Electron capture from hydrogen (n = 1) into Al¹²⁺ (n = 8)

An electron in ℝ³ has H = −½Δ − 13/r_A − 1/r_B in atomic units, with A and B fixed R apart. In ξ = (r_A+r_B)/R and η = (r_B−r_A)/R, the level 8kσ of AlH¹³⁺ has axial angular momentum m = 0, no node in ξ and 7 nodes in η, and 9lσ has one more in η (the names are those of the united atom). How close do their energies E come for 10 ≤ R ≤ 17?

Bounds are rounded outwards (lower ones down, upper ones up). Percentages and the tables' bounds on the gap come from the printed numbers.

A's n = 8 parabolic state with n₁ = 0, n₂ = 7 has E ≈ −169/128 − 1/R − 84/(13R²) − 7392/(169R³), and B's n = 1 state with n₂ = 0 has E ≈ −1/2 − 13/R. To order 1/R these uncertified curves meet at 12/(105/128) = 14.6, and with all their terms at 13.8. Their combinations have 7 + 0 = 7 or 8 nodes in η.

With E = −2p²/R², 2r_Ar_B(H−E) is the sum of X = −∂(ξ²−1)∂ + p²(ξ²−1) − 14Rξ on ξ > 1 and Y = −∂(1−η²)∂ + p²(1−η²) − 12Rη on |η| < 1. Both levels use X's lowest eigenvalue α, with Y's eighth or ninth β. Those never coincide, so 8kσ and 9lσ can't cross. As α + β grows with p and vanishes at a level, the level is above a trial energy exactly when α + β > 0 there. On Laguerre and Legendre series, X and Y are diagonal plus a sum of squares. Dropping the squares beyond a cut gives exact floors under α and β, and zeroing the coefficients beyond it gives ceilings.
At R = 13.9 and p = 11.85, 8kσ has α ≤ −179.6 and β ≤ 178.6, so α + β ≤ −1, and 9lσ has α ≥ −179.7 and β ≥ 180.2, so α + β ≥ 0.5. In Y, 140.4(1−η²) − 166.8η crests at η = −0.59 with the value 189.9, 11.4 above 8kσ's β ≈ 178.5, so the electron has to tunnel from B to A.

At 13.9, cuts at N Laguerre and L Legendre terms give:
N | L | 8kσ | 9lσ | apart by at least | time
2 | 14 | [−5.04, −1.43] | [−3.15, −1.20] | overlap | 9 ms
2 | 16 | [−2.45, −1.44] | [−1.94, −1.32] | overlap | 10 ms
2 | 18 | [−1.94, −1.45] | [−1.60, −1.40] | overlap | 10 ms
3 | 20 | [−1.495, −1.465] | [−1.445, −1.432] | 0.02 | 10 ms
3 | 23 | [−1.4712, −1.4700] | [−1.4375, −1.4356] | 0.0325 | 10 ms
4 | 26 | [−1.4702, −1.4701] | [−1.4358, −1.4357] | 0.0343 | 10 ms

From 10 to 17 the two trade places. The last column has each one's probability (uncertified) of being on B's side of the crest in Y's potential.
R | 8kσ | 9lσ | gap ≤ | on B
10 | [−1.81, −1.80] | [−1.50, −1.49] | 0.32 | 0.71, 0.19
12 | [−1.61, −1.60] | [−1.49, −1.48] | 0.13 | 0.80, 0.18
13.3 | [−1.505, −1.504] | [−1.457, −1.456] | 0.049 | 0.63, 0.34
13.9 | [−1.47013, −1.47012] | [−1.43578, −1.43577] | 0.0344 | 0.28, 0.69
14.5 | [−1.452, −1.451] | [−1.404, −1.403] | 0.049 | 0.05, 0.92
16 | [−1.43, −1.42] | [−1.32, −1.31] | 0.12 | <0.01, 0.98
17 | [−1.42, −1.41] | [−1.28, −1.27] | 0.15 | <0.01, 0.98

A table says nothing between its rows, but the product RE falls as R grows, by the virial theorem. So on a stretch [x, y] the gap is at least (y × 9lσ's floor at y − x × 8kσ's ceiling at x)/y. For instance,
on [15.7, 17], (15.7×1.43 − 17×1.28)/17 ≥ 0.0406;
on [14.92, 15.7], (14.92×1.443 − 15.7×1.336)/15.7 ≥ 0.0353;
on [14.48, 14.92], (14.48×1.452 − 14.92×1.38)/14.92 ≥ 0.0291;
on [14, 14.2], (14×1.466 − 14.2×1.421)/14.2 ≥ 0.0243;
on [13.83, 14], (13.83×1.473 − 14×1.432)/14 ≥ 0.0231;
on [13.64, 13.83], (13.64×1.482 − 13.83×1.439)/13.83 ≥ 0.0226;
on [10.4, 12.16], (10.4×1.765 − 12.16×1.481)/12.16 ≥ 0.0285;
on [10, 10.4], (10×1.8 − 10.4×1.5)/10.4 ≥ 0.230.
12 stretches prove a gap of at least 0.0200, 27 stretches (0.4 s) prove 0.0320, and 55 stretches (0.9 s) prove 0.0338. So the least gap is in [0.0338, 0.0344], which fixes it to 1.8%; its top end is 6.9% of hydrogen's n = 1 binding energy.

The slopes of the two series differ by 12/R² − 12.9/R³ − 131/R⁴ = 0.0538 at R = 13.9. With that, Landau–Zener theory (no bound) gives even odds of capture in one passage at the radial speed π(0.0344)²/(2 ln 2 × 0.0538) = 0.050.